An off-centre donor in a parabolic well

The confinement has ω_z = 0.5. In effective atomic units and without spin, H = ½p² + 0.125(z − 2)² − 1/r. Enclose E, the lowest level with L_z = m = 1, in the 3D continuum.

Bounds, including intermediate ones, are rounded outwards (lower ones down, upper ones up). Gaps and percentages come from the printed numbers.

Expanded, H = H₀ − 1/r with H₀ = ½p² + 0.125z² − ½z + 0.5. Its spectrum in the sector starts at E₀ = 0.5·0.5 = 0.25.

Dropping the harmonic terms leaves the Coulomb level n = 2, so E ≥ −1/8. Giving 0.36p² to the attraction puts its level n = 2 at −0.125/0.72. Then H₀ − 0.36p² starts at 0.25·√0.28 ≥ 0.1322. Together, E ≥ −0.0415. From above, the trial function r e^(−λr) with nℓ = 2p has ⟨H⟩ = 0.5λ² − 0.5λ + 0.5 + 0.1875/λ², and λ = 0.94 gives E ≤ 0.6841.

To prove E ≥ ε, show that H − ε has no negative eigenvalue. For a share t of the kinetic energy, write H − ε = [t(p² + λ²)/2 − 1/r] + W. The bracket is diagonal in the Sturmians, which are Coulomb functions with the common exponent λ and ⟨1/r⟩ = 1. Its entries are tλn − 1, with n = radial nodes + ℓ + 1, so only the first few are negative. If W ≥ 0, then W ≥ WP(PWP)⁻¹PW for any projector P (Aronszajn), and with P on a few Sturmians that leaves a finite matrix. For one function φ, with w = ⟨s, Wφ⟩ on each Sturmian s, the determinant changes sign, so that one negative eigenvalue is lifted, if ⟨φ, Wφ⟩ + Σw²/(tλn − 1) < 0. Sturmians left out of a table have w = 0.

Take t = 0.64, λ = 0.7 and ε = −0.01. Then H₀ − 0.32p² starts at 0.25·√0.36 ≥ 0.15000. That is at least ε + tλ²/2 = 0.1468, so W ≥ 0. For the single Sturmian φ with nℓ = 2p,
  Wφ = [0.504/r + 0.265 + 0.125z² − ½z]φ.
The table has each operator's element between s and φ at λ = 1. By scaling, w is their sum with the weights 0.265/0.7 ≈ 0.37857, 0.125/0.7³ ≈ 0.36443 and −0.5/0.7² ≈ −1.0204, plus 0.504 for s = φ.
s (nℓ) | overlap | z² | z | w | tλn − 1 | w²/(tλn − 1)
2p | 2 | 3 | 0 | 2.354 | −0.104 | −53.28
3p | −1 | −9/2 | 0 | −2.019 | 0.344 | 11.85
3d | 0 | 0 | 3 | −3.061 | 0.344 | 27.24
4p | 0 | 9√10/10 | 0 | 1.037 | 0.792 | 1.358
4d | 0 | 0 | −√6/2 | 1.250 | 0.792 | 1.973
4f | 0 | 8√15/5 | 0 | 2.258 | 0.792 | 6.438
5p | 0 | −3√5/10 | 0 | −0.2445 | 1.24 | 0.04821
5f | 0 | −2√30/5 | 0 | −0.7984 | 1.24 | 0.5141
The last column and ⟨φ, Wφ⟩ = 2.354 add up to −1.5 < 0. That lifts the bracket's only negative entry, so E ≥ −0.01.

Now P takes all Sturmians with n ≤ N. The upper bound is Rayleigh–Ritz's in the same shells, with its own λ, and both are checked in interval arithmetic.
N | functions | λ | t | lower | upper | gap/binding | seconds, given λ
2 | 1 | 0.7 | 0.64 | −0.01 | 0.69 | 5.0 | 0.01
3 | 3 | 1.1 | 0.28 | 0.040 | 0.23 | 1.4 | 0.01
4 | 6 | 0.85 | 0.38 | 0.059 | 0.191 | 0.94 | 0.01
6 | 15 | 1 | 0.27 | 0.078 | 0.137 | 0.42 | 0.01
8 | 28 | 1 | 0.25 | 0.091 | 0.1199 | 0.21 | 0.01
11 | 55 | 1.2 | 0.174 | 0.1015 | 0.1131 | 0.083 | 0.03
15 | 105 | 1.5 | 0.113 | 0.1082 | 0.11060 | 0.017 | 0.05
21 | 210 | 2 | 0.065 | 0.10985 | 0.110090 | 0.0017 | 0.07
29 | 406 | 2 | 0.065 | 0.1100464 | 0.1100570 | 7.6e-5 | 0.2
37 | 666 | 2 | 0.065 | 0.11005556 | 0.11005612 | 4.0e-6 | 0.8
The binding energy obeys 0.13994388 ≤ E₀ − E ≤ 0.13994444, and relative gaps use its lower end. The earlier lower bounds fall short of the best upper one by 168% (free atom), 108% (shared kinetic energy) and 86% (one-function projection).

Keeping only the lowest angular momenta, at N = 21 and the same λ, with t searched afresh:
max ℓ | its weight in ψ at N = 37 (uncertified) | lower | upper
1 | 0.5388 | −0.13 | 0.67
2 | 0.3033 | −0.03 | 0.210
3 | 0.0266 | 0.028 | 0.180
4 | 0.0870 | 0.045 | 0.149
5 | 0.0089 | 0.076 | 0.132

The best Ritz function's moments (uncertified), with the first trial's in brackets, are ⟨1/r⟩ ≈ 0.231 (0.470), ⟨x² + y²⟩ ≈ 25.5 (6.79), ⟨z²⟩ ≈ 4.56 (1.70) and ⟨z⟩ ≈ 1.89 (0).

Other levels, bounded the same way:
sector | level | lower | upper | level − E ≥ | ≤
m = 0 | 1 | −0.13127 | −0.13126 | −0.24133 | −0.24131
m = 2 | 1 | 0.1785 | 0.1805 | 0.0684 | 0.0705

Varying the offset, which leaves E₀ the same:
offset | binding at least | at most
0.2 | 0.18301 | 0.18302
1.2 | 0.16341 | 0.16342
2 | 0.13994 | 0.13995
2.6 | 0.12447 | 0.12451